Random isotopes in a harmonic diamond lattice: the zero-point energy

Atoms of mass 1 on the infinite diamond lattice have one displacement x each. A site has 4 neighbours. A bond costs ½K(x_i − x_j)², with K = 1, and each site has a tether x². Independently, with probability 1/2, each atom has its mass multiplied by 9.
Bound the quantum ground-state energy per atom, e, with ħ = 1.

Bounds and ranges, including those in percent, are rounded outwards (lower ends down, upper ends up). Gaps and other percentages come from the printed bounds.

Let ξ = 1 or 1/9 be the factor on an atom's inverse mass, so that ξ_k = ⟨ξᵏ⟩ = 5/9, 41/81, 365/729, 3281/6561, 29525/59049. With D the force-constant matrix in mass-weighted coordinates, e = ½ tr √D per atom. This is 1.206529 to 1.206530 if every ξ = 1, and 0.402176 to 0.402177 if every ξ = 1/9. It is jointly concave in the ξ's and, as a trace norm, jointly convex in their square roots. By Jensen's inequality, the uniform crystal with ξ = 5/9 gives e ≤ 0.8993, and that with ξ = 4/9 = ⟨√ξ⟩² gives e ≥ 0.8043. The latter is also the energy of two pure domains, up to rounding.

At most μ₀ = 1 mode per atom can have ω > 0. The moments μ_k = tr Dᵏ per atom are sums over closed walks on the atoms. Staying has the weight 6/m, and stepping along a bond −K/m. Using one atom j times brings a factor ξ_j:
μ₁ = 6ξ₁ = 10/3
μ₂ = 36ξ₂ + 4ξ₁² = 1576/81
μ₃ = 216ξ₃ + 72ξ₁ξ₂ = 10400/81
μ₄ = 1296ξ₄ + 576ξ₁ξ₃ + 292ξ₂² + 24ξ₁²ξ₂ = 5818828/6561
μ₅ = 7776ξ₅ + 4320ξ₁ξ₄ + 4440ξ₂ξ₃ + 360ξ₁²ξ₃ + 360ξ₁ξ₂² ≈ 6320.368

Now 2e sums ω over the modes, and μ_k sums ω²ᵏ. By Hölder's inequality, e ≤ ½√(μ₀μ₁) ≤ 0.9129 and e ≥ ½√(μ₁³/μ₂) ≥ 0.6898. Polynomials that are nonnegative for ω ≥ 0 and have no odd power beyond ω, summed over the modes, do better:
(ω − 1)²(ω − 2.5)²(ω² + 7ω + 14.75) = ω⁶ − 17ω⁴ + 138.1875ω² − 214.375ω + 92.1875 ≥ 0, so 428.75e ≤ 92.1875μ₀ + 138.1875μ₁ − 17μ₂ + μ₃, or e ≤ 0.8174.
ω(ω − 1.5)²(ω − 2.5)²(316ω³ + 2528ω² + 7201ω + 7680) = 316ω⁸ − 5597ω⁶ + 36387.25ω⁴ − 129135.9375ω² + 108000ω ≥ 0, so 216000e ≥ 129135.9375μ₁ − 36387.25μ₂ + 5597μ₃ − 316μ₄, or e ≥ 0.7446.

Such polynomials with n double roots need the moments up to μ_2n, and the best roots are Gauss nodes. The moments are exact, from an expansion in the fluctuations of ξ with the listed number of terms.
n | μ_2n/μ_(2n−1) | terms | e ≥ | e ≤ | gap/upper bound | seconds from n − 1 to n
2 | 6.91 | 226 | 0.751 | 0.817 | 8.1% | 0.002
3 | 7.31 | 1488 | 0.7940 | 0.8072 | 1.6% | 0.005
4 | 7.58 | 8952 | 0.8030 | 0.8064 | 0.42% | 0.02
5 | 7.78 | 52338 | 0.80429 | 0.80613 | 0.23% | 0.1
6 | 7.92 | 301890 | 0.80515 | 0.80596 | 0.10% | 0.8
7 | 8.04 | 1714718 | 0.805740 | 0.805933 | 0.024% | 5
In all, 0.805740 ≤ e ≤ 0.805933.

The random mixture lies 0.17% to 0.20% above two pure domains, so zero-point motion strictly favours demixing. At other probabilities, with n = 6:
probability | μ₁ | μ₂ | e ≥ | e ≤ | excess over domains
0.1 | 82/15 | 35.765 | 1.126539 | 1.126678 | 0.03% to 0.06%
0.25 | 14/3 | 2392/81 | 1.00627 | 1.00667 | 0.08% to 0.13%
0.75 | 2 | 88/9 | 0.60405 | 0.60447 | 0.13% to 0.20%
0.9 | 1.2 | 4.16 | 0.48278 | 0.48322 | 0.03% to 0.13%